The spectral gap from a supersymmetric partner

(a) On the line let W = 3x³ + (1/4)x|x| + x/4 and H₋ = −d²/dx² + W² − W′. Its gap Δ is the slowest relaxation rate of the diffusion dX = −2W(X)dt + √2·dB. Bound Δ.
(b) As in (a), with W = 3x³ + (3/2)x|x| + x/4.
(c) As in (a), with W = 3x³ + 2x|x| + x/4.

Bounds are rounded outwards (lower ones down, upper ones up). Percentages come from the rounded numbers as printed.

(a) With Q = d/dx + W, H₋ = Q†Q annihilates the normalizable exp(−∫W). QQ† has the same spectrum without that zero, so Δ is the lowest level of H = QQ† = −d²/dx² + V, with V = W² + W′. V and its ground state are even, so only x > 0 is written. For x > 0, V = 9x⁶ + 3x⁵/2 + 25x⁴/16 + x³/8 + 145x²/16 + x/2 + 1/4.

As H = H₋ + 2W′ and
  2W′ − 1/2 = 18x² + x ≥ 0
the Bakry–Émery bound is Δ ≥ 1/2 = 0.5.

For real w(x), integrating ‖ψ′ + wψ‖² by parts gives H = A†A + U, with A = d/dx + w and U = V + w′ − w² (w(0) = 0 leaves no boundary term). As A†A ≥ 0, Δ ≥ inf U, and a number lies under U if the difference can be written with no negative term.

With w = ax, U = 9x⁶ + 3x⁵/2 + 25x⁴/16 + x³/8 + (145/16 − a²)x² + x/2 + a + 1/4, and inf U is largest near a = 3.33. For w = 10x/3,
  w′ = 10/3 and w² = 100x²/9
  U = 9x⁶ + 3x⁵/2 + 25x⁴/16 + x³/8 − 295x²/144 + x/2 + 43/12
  U − 71/20 = (x − 2/5)²(9x⁴ + 4825x³/576 + 3875x²/576 + 25x/6 + 5/24) + 931x⁵/2880 + 463x⁴/4800 ≥ 0
so Δ ≥ 71/20 = 3.55.

No orthogonality is needed for an upper bound on the partner. The state ψ = e^(−a²x²/2) has ⟨xⁿ⁺²⟩/⟨xⁿ⟩ = (n + 1)/(2a²) and ⟨x⟩ = 1/(√π·a), and kinetic energy a²/2. So ⟨H⟩ = a²/2 + 135/(8a⁶) + 3/(√π·a⁵) + 75/(64a⁴) + 1/(8√π·a³) + 145/(32a²) + 1/(2√π·a) + 1/4, which has a minimum near a = 2.05, and a = 2 gives Δ ≤ 2 + 135/512 + 3/(32√π) + 75/1024 + 1/(64√π) + 145/128 + 1/(4√π) + 1/4 < 3.923.

So 3.550 ≤ Δ ≤ 3.923, a gap of 9.6% of Δ itself. Numerically (uncertified) Δ ≈ 3.8813. On the same scale the lower bounds 0.500 and 3.550 miss it by 87% and 8.5%, and the upper by 1.1%.

(b) For x > 0, V = 9x⁶ + 9x⁵ + 15x⁴/4 + 3x³/4 + 145x²/16 + 3x + 1/4.

As H = H₋ + 2W′ and
  2W′ − 1/2 = 18x² + 6x ≥ 0
the Bakry–Émery bound is Δ ≥ 1/2 = 0.5.

With w = ax, U = 9x⁶ + 9x⁵ + 15x⁴/4 + 3x³/4 + (145/16 − a²)x² + 3x + a + 1/4, and inf U is largest near a = 4.24. For w = 21x/5,
  w′ = 21/5 and w² = 441x²/25
  U = 9x⁶ + 9x⁵ + 15x⁴/4 + 3x³/4 − 3431x²/400 + 3x + 89/20
  U − 22/5 = (x − 1/2)²(9x⁴ + 404x³/25 + 1609x²/100 + 64x/5 + 1/5) + 46x⁵/25 + 157x⁴/100 ≥ 0
so Δ ≥ 22/5 = 4.4.

The state ψ = e^(−a²x²/2) has ⟨xⁿ⁺²⟩/⟨xⁿ⟩ = (n + 1)/(2a²) and ⟨x⟩ = 1/(√π·a), and kinetic energy a²/2. So ⟨H⟩ = a²/2 + 135/(8a⁶) + 18/(√π·a⁵) + 45/(16a⁴) + 3/(4√π·a³) + 145/(32a²) + 3/(√π·a) + 1/4, which has a minimum near a = 2.22, and a = 9/4 gives Δ ≤ 81/32 + 2560/19683 + 2048/(6561√π) + 80/729 + 16/(243√π) + 145/162 + 4/(3√π) + 1/4 < 4.882.

So 4.400 ≤ Δ ≤ 4.882, a gap of 9.9% of Δ itself. Numerically (uncertified) Δ ≈ 4.8503. On the same scale the lower bounds 0.500 and 4.400 miss it by 90% and 9.3%, and the upper by 0.65%.

(c) For x > 0, V = 9x⁶ + 12x⁵ + 11x⁴/2 + x³ + 145x²/16 + 4x + 1/4.

As H = H₋ + 2W′ and
  2W′ − 1/2 = 18x² + 8x ≥ 0
the Bakry–Émery bound is Δ ≥ 1/2 = 0.5.

With w = ax, U = 9x⁶ + 12x⁵ + 11x⁴/2 + x³ + (145/16 − a²)x² + 4x + a + 1/4, and inf U is largest near a = 4.58. For w = 37x/8,
  w′ = 37/8 and w² = 1369x²/64
  U = 9x⁶ + 12x⁵ + 11x⁴/2 + x³ − 789x²/64 + 4x + 39/8
  U − 6037/1280 = (x − 1/2)²(9x⁴ + 381x³/20 + 223x²/10 + 1483x/80 + 203/320) + 39x⁵/20 ≥ 0
so Δ ≥ 6037/1280 > 4.716.

The state ψ = e^(−a²x²/2) has ⟨xⁿ⁺²⟩/⟨xⁿ⟩ = (n + 1)/(2a²) and ⟨x⟩ = 1/(√π·a), and kinetic energy a²/2. So ⟨H⟩ = a²/2 + 135/(8a⁶) + 24/(√π·a⁵) + 33/(8a⁴) + 1/(√π·a³) + 145/(32a²) + 4/(√π·a) + 1/4, which has a minimum near a = 2.29, and a = 9/4 gives Δ ≤ 81/32 + 2560/19683 + 8192/(19683√π) + 352/2187 + 64/(729√π) + 145/162 + 16/(9√π) + 1/4 < 5.255.

So 4.716 ≤ Δ ≤ 5.255, a gap of 10% of Δ itself. Numerically (uncertified) Δ ≈ 5.2225. On the same scale the lower bounds 0.500 and 4.716 miss it by 90% and 9.7%, and the upper by 0.62%.